Onsager's lower bound for No³²⁺

The nobelium ion No³²⁺ has 70 electrons and a fixed nucleus, with H = Σᵢ(−½∇ᵢ² − 102/rᵢ) + W (continuum, nonrelativistic, atomic units), where W sums 1/rᵢⱼ over 2415 pairs. Bound its lowest energy E by replacing W with a one-electron potential.

Bounds are rounded outwards (lower ones down, upper ones up). Gaps and percentages come from the printed numbers.

The Hartree–Fock determinant [Xe] 4f¹⁴ 5d² ³F gives E ≤ −32343. Its repulsion, 9511, is a spherical Hartree energy of 9984 less X = 473 for exchange and self-interaction. Dropping W leaves hydrogenic shells with 2, 8, 18, 32 and 10 electrons, so E ≥ −102²(2/2 + 8/8 + 18/18 + 32/32 + 10/50) ≥ −43697.

Smear each electron into a unit cloud ∝ exp(−|x − xᵢ|²/s²). By Newton's theorem two clouds repel by at most 1/rᵢⱼ, and the 70 clouds minus any screening charge σ have positive Coulomb energy, a square that we drop. If σ is a sum of Gaussians with charges q and radii a,

W ≥ Σᵢu(rᵢ) − D,  u(r) = Σq erf(r/√(a² + s²))/r − 1/(√(2π)s),  D = ΣΣqq′/√(π(a² + a′²)).

The electrons are now independent, so E is at least the sum of the 70 lowest levels of −½∇² − 102/r + u, less D. One Gaussian, with q = 59, a = 0.16 and s = 0.044, makes u = 59 erf(r/√0.027536)/r − 1/(0.044√(2π)) and D = 59²/(0.16√(2π)) ≤ 8679.49. Sturm counts bound the levels from below, per electron: 1s² −4811.27, 2s² −926.92, 2p⁶ −921.79, 3s² −265.27, 3p⁶ −257.04, 3d¹⁰ −239.05, 4s² −110.58, 4p⁶ −105.29, 4d¹⁰ −93.89, 4f¹⁴ −74.28, 5s² −65.69, 5p⁶ −63.25, 5d² −58.28, so E ≥ −24929.56 − 8679.49 ≥ −33610.

Mean radii run from 0.015 to 0.62, so let each electron take, at each r, the allowed s that makes u largest. Each row refits the parameters (the first four rows start from the later ones), and its gap is measured from −32343.

Gaussians in σ | total charge | allowed widths | E ≥ | gap | gap/X | seconds
1 | 59 | 0.044 | −33610 | 1267 | 2.68 | 0.6
5 | 70.07 | 0.036 | −33207 | 864 | 1.83 | 0.6
4 | 70 | 0.022, 0.066 | −32939 | 596 | 1.26 | 0.9
5 | 70.1 | 0.017, 0.038, 0.088 | −32871 | 528 | 1.12 | 0.8
1 | 57.8 | all | −33385 | 1042 | 2.20 | 0.4
2 | 66.2 | all | −32853 | 510 | 1.08 | 0.5
3 | 68.6 | all | −32808 | 465 | 0.983 | 1
4 | 69.8 | all | −32801 | 458 | 0.968 | 2
5 | 70 | all | −32799 | 456 | 0.964 | 2

Of the first row's gap, more Gaussians alone remove 32%, free widths alone 18%, and both 64%.

With the single width 0.036, (q, a) = (0.87, 0.037), (4.5, 0.045), (14.1, 0.088), (32.5, 0.22), (18.1, 0.45) gives D ≤ 9495.94 and, per electron, the lower bounds 1s² −4734.00, 2s² −882.26, 2p⁶ −868.96, 3s² −258.38, 3p⁶ −248.08, 3d¹⁰ −224.96, 4s² −98.79, 4p⁶ −93.44, 4d¹⁰ −82.40, 4f¹⁴ −66.41, 5s² −52.62, 5p⁶ −50.21, 5d² −45.51, so E ≥ −23710.60 − 9495.94 ≥ −33207.

The last row's (q, a) = (1.6, 0.014), (5, 0.037), (13.5, 0.09), (32.4, 0.22), (17.5, 0.47) gives D ≤ 9820.12 (the unrounded sum of self-energies near 72.9, 270, 808, 1904, 260 and cross terms near 228, 268, 265, 67.2, 783, 819, 209, 2076, 557, 1233). At a few radii, with one term for each Gaussian and the smeared electron's self-energy last, adding the terms as rounded:

r | best s | u(r) | screened charge 102 − ru
0.01 | 0.010 | 94 + 144 + 168 + 166 + 42 − 40 = 574 | 96.3
0.02 | 0.013 | 69 + 132 + 165 + 165 + 42 − 31 = 542 | 91.2
0.05 | 0.022 | 31.8 + 90.0 + 149.8 + 162.6 + 41.8 − 18.1 = 457.9 | 79.1
0.1 | 0.035 | 16.0 + 49.7 + 115.7 + 153.7 + 41.3 − 11.4 = 365.0 | 65.5
0.2 | 0.059 | 8.0 + 25.0 + 66.9 + 127.3 + 39.3 − 6.8 = 259.7 | 50.1
0.5 | 0.15 | 3.20 + 10.00 + 27.00 + 64.29 + 29.69 − 2.66 = 131.52 | 36.2
1 | 0.37 | 1.60 + 5.00 + 13.50 + 32.37 + 17.18 − 1.08 = 68.57 | 33.4

Its lowest levels, beside those of the bare nucleus:

subshell | electrons | −102²/2n² | level ≥ | running sum
1s | 2 | −5202 | −4643.77 | −9287.54
2s | 2 | −1301 | −859.09 | −11005.72
2p | 6 | −1301 | −837.21 | −16028.98
3s | 2 | −578 | −252.81 | −16534.60
3p | 6 | −578 | −241.50 | −17983.60
3d | 10 | −578 | −219.94 | −20183.00
4s | 2 | −325 | −93.71 | −20370.42
4p | 6 | −325 | −88.18 | −20899.50
4d | 10 | −325 | −77.68 | −21676.30
4f | 14 | −325 | −62.94 | −22557.46
5s | 2 | −208 | −45.10 | −22647.66
5p | 6 | −208 | −42.57 | −22903.08
5d | 2 | −208 | −37.90 | −22978.88

So E ≥ −22978.88 − 9820.12 ≥ −32799, and the gap of 456 is 1.4% of the upper bound's size and 4.8% of the repulsion. Deleting each Gaussian in turn, without refitting, costs 69, 323, 1046, 2224 and 274.

Evaluating each step in the determinant splits the gap (uncertified):

source | first row | last row
smearing | 550 | 199
square: clouds about their spherical mean | 333 | 253
square: that mean minus σ | 325 | 1
the rest: orbital relaxation, mesh and rounding | 59 | 3

The hole energy, u minus the potential of σ, stands in for exchange. Per electron:

orbital | ⟨r⟩ | s there | exchange | hole energy | ratio
1s | 0.015 | 0.012 | −36.0 | −55.1 | 1.5
2s | 0.062 | 0.025 | −15.2 | −26.3 | 1.7
2p | 0.052 | 0.022 | −15.2 | −29.2 | 1.9
3s | 0.15 | 0.047 | −7.96 | −14.4 | 1.8
3p | 0.14 | 0.044 | −7.83 | −15.2 | 1.9
3d | 0.12 | 0.039 | −7.69 | −16.0 | 2.1
4s | 0.32 | 0.089 | −4.36 | −7.89 | 1.8
4p | 0.31 | 0.086 | −4.21 | −8.04 | 1.9
4d | 0.31 | 0.086 | −3.92 | −8.14 | 2.1
4f | 0.28 | 0.078 | −3.56 | −8.23 | 2.3
5s | 0.59 | 0.19 | −1.86 | −3.94 | 2.1
5p | 0.60 | 0.19 | −1.64 | −3.91 | 2.4
5d | 0.62 | 0.20 | −1.57 | −3.78 | 2.4

Summed over the determinant's electrons, hole energies overshoot exchange by 38, 106, 140, 138 and 22 in shells n = 1, 2, 3, 4 and 5. The gap is 12 times the 5d orbital's binding energy, 36.7, far too coarse for ionization energies.